Energy bounds for the spin-3/2 XX chain with random bonds

An infinite chain has spins Sₙ of length 3/2 (ħ = 1). A bond of type A adds 0.25 (SˣₙSˣₙ₊₁ + SʸₙSʸₙ₊₁) to H, and one of type B adds SˣₙSˣₙ₊₁ + SʸₙSʸₙ₊₁. Each bond is independently A with probability 1/2. Bound the ground-state energy per site, e.

Bounds are rounded outwards (lower ones down, upper ones up). Gaps and percentages come from the printed numbers.

Share each term equally among the windows of three spins that hold it. H is the sum of the windows' operators, so e is at least the mean of their lowest levels.

bonds | frequency | operator | lowest level
AA | 1/4 | 0.125 (Sˣ₁Sˣ₂ + Sʸ₁Sʸ₂) + 0.125 (Sˣ₂Sˣ₃ + Sʸ₂Sʸ₃) | −0.6361
AB | 1/4 | 0.125 (Sˣ₁Sˣ₂ + Sʸ₁Sʸ₂) + 0.5 (Sˣ₂Sˣ₃ + Sʸ₂Sʸ₃) | −1.6181
BA | 1/4 | 0.5 (Sˣ₁Sˣ₂ + Sʸ₁Sʸ₂) + 0.125 (Sˣ₂Sˣ₃ + Sʸ₂Sʸ₃) | −1.6181
BB | 1/4 | 0.5 (Sˣ₁Sˣ₂ + Sʸ₁Sʸ₂) + 0.5 (Sˣ₂Sˣ₃ + Sʸ₂Sʸ₃) | −2.5443

So e ≥ −1.6042.

On four spins equal shares give −1.5894. Shares may depend on the word, if they still add up along the chain. These optimized and rounded ones do better:

bonds | frequency | operator | lowest level
AAA | 1/8 | 0.05 (Sˣ₁Sˣ₂ + Sʸ₁Sʸ₂) + 0.15 (Sˣ₂Sˣ₃ + Sʸ₂Sʸ₃) + 0.05 (Sˣ₃Sˣ₄ + Sʸ₃Sʸ₄) | −0.6267
AAB | 1/8 | 0.05 (Sˣ₁Sˣ₂ + Sʸ₁Sʸ₂) + 0.1 (Sˣ₂Sˣ₃ + Sʸ₂Sʸ₃) + 0.05 (Sˣ₃Sˣ₄ + Sʸ₃Sʸ₄) | −0.5002
ABA | 1/8 | 0.1 (Sˣ₁Sˣ₂ + Sʸ₁Sʸ₂) + 0.9 (Sˣ₂Sˣ₃ + Sʸ₂Sʸ₃) + 0.1 (Sˣ₃Sˣ₄ + Sʸ₃Sʸ₄) | −2.8276
ABB | 1/8 | 0.1 (Sˣ₁Sˣ₂ + Sʸ₁Sʸ₂) + 0.65 (Sˣ₂Sˣ₃ + Sʸ₂Sʸ₃) + 0.3 (Sˣ₃Sˣ₄ + Sʸ₃Sʸ₄) | −2.6404
BAA | 1/8 | 0.05 (Sˣ₁Sˣ₂ + Sʸ₁Sʸ₂) + 0.1 (Sˣ₂Sˣ₃ + Sʸ₂Sʸ₃) + 0.05 (Sˣ₃Sˣ₄ + Sʸ₃Sʸ₄) | −0.5002
BAB | 1/8 | 0.05 (Sˣ₁Sˣ₂ + Sʸ₁Sʸ₂) + 0.05 (Sˣ₂Sˣ₃ + Sʸ₂Sʸ₃) + 0.05 (Sˣ₃Sˣ₄ + Sʸ₃Sʸ₄) | −0.3777
BBA | 1/8 | 0.3 (Sˣ₁Sˣ₂ + Sʸ₁Sʸ₂) + 0.65 (Sˣ₂Sˣ₃ + Sʸ₂Sʸ₃) + 0.1 (Sˣ₃Sˣ₄ + Sʸ₃Sʸ₄) | −2.6404
BBB | 1/8 | 0.3 (Sˣ₁Sˣ₂ + Sʸ₁Sʸ₂) + 0.4 (Sˣ₂Sˣ₃ + Sʸ₂Sʸ₃) + 0.3 (Sˣ₃Sˣ₄ + Sʸ₃Sʸ₄) | −2.5069

So e ≥ −1.5776.

From above, cut the chain into blocks in symmetrized ground states, so that cut bonds average to zero. For example, open blocks have ground energies −0.701 for A, −2.803 for B, −1.888 for AAA, −3.870 for AAB, −3.777 for ABA, −5.646 for ABB, −5.892 for BAB and −7.553 for BBB. Cuts chosen from left to right, each after seeing the bonds of the longest allowed block and the next bond, give e ≤ −1.012 for blocks of up to 2 spins, −1.344 for 4 and −1.431 for 6.

In the optimized lower bounds below, each window may pass to the next any operator on their common spins, which can beat the shares printed above. A gap is the distance to −1.431, as a fraction of |e| ≈ 1.431.

spins | words | equal shares | gap | optimized | gap | time
3 | 4 | −1.6042 | 12% | −1.600 | 12% | 0.7 s
4 | 8 | −1.5894 | 11% | −1.572 | 9.9% | 5 s

Hence −1.572 ≤ e ≤ −1.431. The lower bound comes from the optimized windows of four spins in this table, by a separate certificate that is not printed. As an uncertified estimate, a matrix-product state on a typical sample of 1500 bonds has −1.531 per site, which suggests that roughly 71% of this gap is the upper bound's.